4 spin-polarized fermions with linear attraction and Coulomb repulsion in 2D

In the 2D continuum (ħ = 1), 4 spin-polarized fermions have H = Σ pᵢ²/2 + Σ (1/rᵢⱼ + rᵢⱼ), with 6 pairs. Bound the lowest energy E at zero total momentum.

Final and intermediate bounds are rounded outwards (lower ones down, upper ones up), with their coefficients rounded in the safe direction. Gaps come from the printed numbers.

1. Hall and Post's identity. At zero total momentum Σ pᵢ² = Σ (pᵢ − pⱼ)²/4, so H is 1/2 of a sum over pairs of h = −∇² + 2/r + 2r. All 6 pairs are odd in r.

2. A Coulomb envelope. Positive powers of r are convex in 1/r, so they lie above their tangents, and −∇² − g/r ≥ −g²/(2ℓ + 1)² at angular momentum ℓ.
Touching at r = 1.56, h ≥ −∇² + 6.24 − 2.8672/r ≥ 6.24 − 2.8672²/9 ≥ 5.3265 for odd pairs.
So E ≥ 3·5.3265 ≥ 15.979.

3. Local energies. If φu > 0 and Q = r(h − ε)(φu)/φ ≥ 0, then h ≥ ε at that angular momentum, by Barta's inequality. The polynomial u is the series solution of Q = 0, cut off and rounded down.
Odd pairs are lowest at ℓ = 1.
ε = 5.5, φ = r·exp(−1.5r): Q = −ru″ − (3 − 3r)u′ + (6.5 − 7.75r + 2r²)u.
Then u = 1 + 2.1r gives Q ≥ 0.2 + 12.2r − 14.3r² + 4.2r³ ≥ 0, as 14.3² ≤ 4·12.2·4.2.
ε = 5.79, φ = r·exp(−2.1r): Q = −ru″ − (3 − 4.2r)u′ + (8.3 − 10.2r + 2r²)u.
Then u = 1 + 2.76r + 3.03r² + 1.62r³ gives Q ≥ 0.02 + 0.06r + 0.149r² + 8.472r³ − 10.47r⁴ + 3.24r⁵ ≥ 0, as 10.47² ≤ 4·8.472·3.24.
ε = 5.87, φ = r·exp(−2.5r): Q = −ru″ − (3 − 5r)u′ + (9.5 − 12.12r + 2r²)u.
Then u = 1 + 3.16r + 4.21r² + 3.05r³ + 1.25r⁴ gives Q ≥ 0.02 + 0.02r + 0.0458r² + 0.0198r³ + 8.329r⁴ − 9.05r⁵ + 2.5r⁶ ≥ 0, as 9.05² ≤ 4·8.329·2.5.
ε = 5.95, φ = r·exp(−3.1r): Q = −ru″ − (3 − 6.2r)u′ + (11.3 − 15.56r + 2r²)u.
Then u = 1 + 3.766r + 6.293r² + 6.169r³ + 3.919r⁴ + 1.659r⁵ + 0.4486r⁶ gives Q ≥ 0.002 + 0.001r + 0.01014r² + 0.01002r³ + 0.00726r⁴ + 0.00126r⁵ + 3.7810r⁶ − 3.6623r⁷ + 0.8972r⁸ ≥ 0, as 3.6623² ≤ 4·3.7810·0.8972.
The first polynomial gives E ≥ 3·5.5 = 16.5, and the last E ≥ 3·5.95 = 17.85.

4. A trial state. Fill the unit oscillator's orbitals, labelled by right and left circular quanta: (0,0) (1,0) (0,1) (1,1) for all spins parallel. The pair distribution follows from the form factors ⟨a|e^(ik·r)|b⟩, quoted without e^(−x/2), where x = k²/2. Each mode contributes the Laguerre polynomial Lₙ(y) on the diagonal, and the squared modulus (m!/n!)y^(n−m)[Lₘ^(n−m)(y)]² between m < n quanta, with y = x/2. The squared form factors between different orbitals are x/2 for (0,0)(1,0), (0,0)(0,1); x²/4 for (0,0)(1,1), (1,0)(0,1); x/2 − x²/2 + x³/8 for (1,0)(1,1), (0,1)(1,1).
The diagonal form factors sum to 4 − 2x + x²/4, whose square is 16 − 16x + 6x² − x³ + x⁴/16.
Exchange removes the sum of all squared moduli, 4 + x² + x⁴/16.
Halving the rest, Σ⟨e^(ik·rᵢⱼ)⟩ = (6 − 8x + 5x²/2 − x³/2)e^(−x). By Fourier transformation, xʲe^(−x) adds to ⟨rˢ⟩ the Gaussian's value times (−s/2)(1 − s/2)…(j − 1 − s/2).
In Σ⟨1/rᵢⱼ⟩ the powers of x count as 1, 1/2, 3/4, 15/8 times √(π/2), which gives (6 − 4 + 15/8 − 15/16)·√(π/2) ≤ 3.6817.
In Σ⟨rᵢⱼ⟩ the powers of x count as 1, −1/2, −1/4, −3/8 times √(π/2), which gives (6 + 4 − 5/8 + 3/16)·√(π/2) ≤ 11.985.
No particle can lose a quantum, so the centre of mass is in its ground state, and the relative motion has the oscillator energy 4 + 3 = 7, half of it kinetic.

5. The upper bound. Stretching that state by t gives ⟨H⟩ ≤ 7/(2t²) + 3.6817/t + 11.985t. At t = 0.96, E ≤ 19.139.

Result: 17.85 ≤ E ≤ 19.139. Relative to the trial state's kinetic energy, (7/2)/0.96² ≈ 3.80, the gaps are 83.2% (Coulomb envelope), 69.4% (first polynomial) and 33.9% (last polynomial). The pair's numerical solution, which guided each ε, would give 17.982 (uncertified).

Second case. 4 spin-polarized fermions have H = Σ pᵢ²/2 + Σ (2/rᵢⱼ + rᵢⱼ), with 6 pairs.

1. Hall and Post's identity. At zero total momentum Σ pᵢ² = Σ (pᵢ − pⱼ)²/4, so H is 1/2 of a sum over pairs of h = −∇² + 4/r + 2r. All 6 pairs are odd in r.

2. A Coulomb envelope.
Touching at r = 1.8, h ≥ −∇² + 7.2 − 2.48/r ≥ 7.2 − 2.48²/9 ≥ 6.5166 for odd pairs.
So E ≥ 3·6.5166 ≥ 19.549.

3. Local energies.
Odd pairs are lowest at ℓ = 1.
ε = 6.6, φ = r·exp(−r): Q = −ru″ − (3 − 2r)u′ + (7 − 7.6r + 2r²)u.
Then u = 1 + 2.3r gives Q ≥ 0.1 + 13.1r − 15.5r² + 4.6r³ ≥ 0, as 15.5² ≤ 4·13.1·4.6.
ε = 6.8, φ = r·exp(−1.6r): Q = −ru″ − (3 − 3.2r)u′ + (8.8 − 9.36r + 2r²)u.
Then u = 1 + 2.9r + 3.1r² gives Q ≥ 0.1 + 0.64r + 21.9r² − 23.3r³ + 6.2r⁴ ≥ 0, as 23.3² ≤ 4·21.9·6.2.
ε = 6.98, φ = r·exp(−2r): Q = −ru″ − (3 − 4r)u′ + (10 − 10.98r + 2r²)u.
Then u = 1 + 3.333r + 4.460r² + 3.045r³ gives Q ≥ 0.001 + 0.002r + 0.00866r² + 24.685r³ − 24.515r⁴ + 6.09r⁵ ≥ 0, as 24.515² ≤ 4·24.685·6.09.
ε = 7.13, φ = r·exp(−2.9r): Q = −ru″ − (3 − 5.8r)u′ + (12.7 − 15.54r + 2r²)u.
Then u = 1 + 4.23r + 7.83r² + 8.43r³ + 5.85r⁴ + 2.70r⁵ + 0.802r⁶ gives Q ≥ 0.01 + 0.075r + 0.0848r² + 0.1248r³ + 0.1728r⁴ + 0.045r⁵ + 7.837r⁶ − 7.064r⁷ + 1.604r⁸ ≥ 0, as 7.064² ≤ 4·7.837·1.604.
The first polynomial gives E ≥ 3·6.6 = 19.8, and the last E ≥ 3·7.13 = 21.39.

4. A trial state. As in the last case.

5. The upper bound. Stretching that state by t gives ⟨H⟩ ≤ 7/(2t²) + 7.3634/t + 11.985t. At t = 1.08, E ≤ 22.763.

Result: 21.39 ≤ E ≤ 22.763. Relative to the trial state's kinetic energy, (7/2)/1.08² ≈ 3.00, the gaps are 107% (Coulomb envelope), 98.8% (first polynomial) and 45.8% (last polynomial). The pair's numerical solution would give 21.612 (uncertified).

Third case. 4 spin-polarized fermions have H = Σ pᵢ²/2 + Σ (4/rᵢⱼ + rᵢⱼ), with 6 pairs.

1. Hall and Post's identity. At zero total momentum Σ pᵢ² = Σ (pᵢ − pⱼ)²/4, so H is 1/2 of a sum over pairs of h = −∇² + 8/r + 2r. All 6 pairs are odd in r.

2. A Coulomb envelope.
Touching at r = 2.24, h ≥ −∇² + 8.96 − 2.0352/r ≥ 8.96 − 2.0352²/9 ≥ 8.49977 for odd pairs.
So E ≥ 3·8.49977 ≥ 25.4993.

3. Local energies.
Odd pairs are lowest at ℓ = 1.
ε = 8.8, φ = r·exp(−1.6r): Q = −ru″ − (3 − 3.2r)u′ + (12.8 − 11.36r + 2r²)u.
Then u = 1 + 4.2r + 6.9r² + 5.7r³ gives Q ≥ 0.2 + 0.64r + 1.26r² + 57.6r³ − 51.0r⁴ + 11.4r⁵ ≥ 0, as 51.0² ≤ 4·57.6·11.4.
ε = 8.92, φ = r·exp(−2r): Q = −ru″ − (3 − 4r)u′ + (14 − 12.92r + 2r²)u.
Then u = 1 + 4.6r + 8.7r² + 8.9r³ + 5.3r⁴ gives Q ≥ 0.2 + 0.28r + 0.468r² + 0.996r³ + 61.4r⁴ − 50.7r⁵ + 10.6r⁶ ≥ 0, as 50.7² ≤ 4·61.4·10.6.
ε = 9.08, φ = r·exp(−2.6r): Q = −ru″ − (3 − 5.2r)u′ + (15.8 − 15.84r + 2r²)u.
Then u = 1 + 5.266r + 11.84r² + 15.25r³ + 12.57r⁴ + 6.919r⁵ + 2.512r⁶ gives Q ≥ 0.002 + 0.026r + 0.04456r² + 0.1564r³ + 0.017r⁴ + 0.0294r⁵ + 33.607r⁶ − 25.953r⁷ + 5.024r⁸ ≥ 0, as 25.953² ≤ 4·33.607·5.024.
The first polynomial gives E ≥ 3·8.8 = 26.4, and the last E ≥ 3·9.08 = 27.24.

4. A trial state. As in the last case.

5. The upper bound. Stretching that state by t gives ⟨H⟩ ≤ 7/(2t²) + 14.727/t + 11.985t. At t = 1.296, E ≤ 28.9798.

Result: 27.24 ≤ E ≤ 28.9798. Relative to the trial state's kinetic energy, (7/2)/1.296² ≈ 2.08, the gaps are 167% (Coulomb envelope), 124% (first polynomial) and 83.6% (last polynomial). The pair's numerical solution would give 27.5858 (uncertified).